Certified correlations of the spin-½ XXZ branched chain

Each cell n ∈ ℤ has spins aₙ, bₙ and cₙ of length ½ (ħ = 1), and

H = Σₙ [aˣₙcˣₙ + aʸₙcʸₙ + cˣₙaˣₙ₊₁ + cʸₙaʸₙ₊₁ + 0.5 (aᶻₙcᶻₙ + cᶻₙaᶻₙ₊₁ + aᶻₙbᶻₙ) + aˣₙbˣₙ + aʸₙbʸₙ].

Bound the mean of O = aˣₙbˣₙ + aʸₙbʸₙ, averaged over n, in every ground state, and then other correlations.

Bounds are rounded outwards (lower ones down, upper ones up). Widths come from the printed bounds.

The spectrum of O runs from −0.5 to 0.5. A matrix-product state of bond dimension χ = 48 has energy at most U = −1.0427 per cell. A ground state of H is a trial state for H + tΣₙO, so if that operator's energy is at least L(t), then t⟨O⟩ ≥ L(t) − U.

For t = 2, that operator is the sum of the translates of

K = aˣ₂cˣ₂ + aʸ₂cʸ₂ + cˣ₁aˣ₂ + cʸ₁aʸ₂ + 0.5 aᶻ₂cᶻ₂ + 0.5 cᶻ₁aᶻ₂ + 3 (aˣ₂bˣ₂ + aʸ₂bʸ₂) + 0.5 aᶻ₂bᶻ₂.

The sectors of K begin at −(7 + 2√17)/8 ≈ −1.906 for total Sᶻ = 0, −1.802 for ±1 and 0.375 for ±2. So ⟨O⟩ ≥ (−1.906 + 1.0427)/2 ≥ −0.432.

For t = −1, take

K = aˣ₂cˣ₂ + aʸ₂cʸ₂ + cˣ₁aˣ₂ + cʸ₁aʸ₂ + 0.5 aᶻ₂cᶻ₂ + 0.5 cᶻ₁aᶻ₂ + 0.5 aᶻ₂bᶻ₂.

The sectors of K begin at −0.832 for total Sᶻ = 0, −0.875 for ±1 and 0.375 for ±2. So ⟨O⟩ ≤ (−0.875 + 1.0427)/(−1) ≤ −0.167.

Averaged over translations, any state's density matrix on the consecutive sites a₁, b₁, c₁, a₂, b₂, c₂, a₃, b₃, c₃ (written a₁…c₃) has equal marginals on its first and last six spins. Minimizing the energy over all such matrices, at round values of t picked with hindsight from the optimization below, gives:

t | L(t) | ⟨O⟩
−1 | −0.810 | ≤ −0.232
−0.5 | −0.892 | ≤ −0.301
−0.2 | −0.9850 | ≤ −0.288
0.2 | −1.1251 | ≥ −0.412
0.5 | −1.238 | ≥ −0.391
1 | −1.438 | ≥ −0.396

With t optimized for each side, and shown rounded, the interval closes as follows. Each row rests on separate certificates, which are not printed. Widths are fractions of the operator's spectral range.

best cluster tried of each length, by L(0) | L(0) | best t (lower, upper) | ⟨O⟩ | width | time
c₁…c₂ | −1.12501 | 2.0, −0.81 | −0.432 to −0.199 | 23% | 0.06 s
b₁…c₂ | −1.087 | 1.36, −0.75 | −0.422 to −0.204 | 22% | 0.07 s
b₁…a₃ | −1.082 | 1.3, −0.58 | −0.421 to −0.234 | 19% | 0.09 s
c₁…c₃ | −1.062 | 0.80, −0.53 | −0.399 to −0.287 | 11% | 0.1 s
b₁…c₃ | −1.057 | 0.69, −0.463 | −0.396 to −0.296 | 10% | 0.3 s
a₁…c₃ | −1.054 | 0.58, −0.39 | −0.391 to −0.303 | 8.8% | 2 s

Without any U, a₁…c₃ allows −0.5 to 0.5; with U = −0.74999 (χ = 1), −0.496 to 0.057; with U = −1.03 (χ = 2), −0.408 to −0.276; with U = −1.0406 (χ = 4), −0.394 to −0.298.

The same method bounds other means. The last two columns, from the density matrix that gives L(0) and from the trial state, are uncertified.

operator | spectral range | proved on a₁…c₃ | width | at L(0) | trial state
aˣₙcˣₙ + aʸₙcʸₙ | 1 | −0.330 to −0.229 | 10% | −0.281 | −0.275
aᶻₙcᶻₙ | 0.5 | −0.116 to −0.040 | 15% | −0.078 | −0.081
aˣₙbˣₙ + aʸₙbʸₙ | 1 | −0.391 to −0.303 | 8.8% | −0.351 | −0.350
aᶻₙbᶻₙ | 0.5 | −0.153 to −0.081 | 14% | −0.118 | −0.123
bᶻₙcᶻₙ | 0.5 | −0.050 to 0.030 | 16% | −0.012 | −0.001
bˣₙcˣₙ + bʸₙcʸₙ | 1 | 0.200 to 0.283 | 8.3% | 0.244 | 0.230
bᶻₙaᶻₙ₊₁ | 0.5 | −0.032 to 0.033 | 13% | 0.001 | −0.003
bˣₙaˣₙ₊₁ + bʸₙaʸₙ₊₁ | 1 | −0.227 to −0.127 | 10% | −0.179 | −0.163
aᶻₙaᶻₙ₊₁ | 0.5 | −0.018 to 0.039 | 11% | 0.010 | 0.010

These averages over n have consequences. The spins aₙ and bₙ are entangled for at least some n, as −0.303 < −0.25, the limit for separable states. The signs of ⟨bᶻₙcᶻₙ⟩, ⟨bᶻₙaᶻₙ₊₁⟩ and ⟨aᶻₙaᶻₙ₊₁⟩ stay open.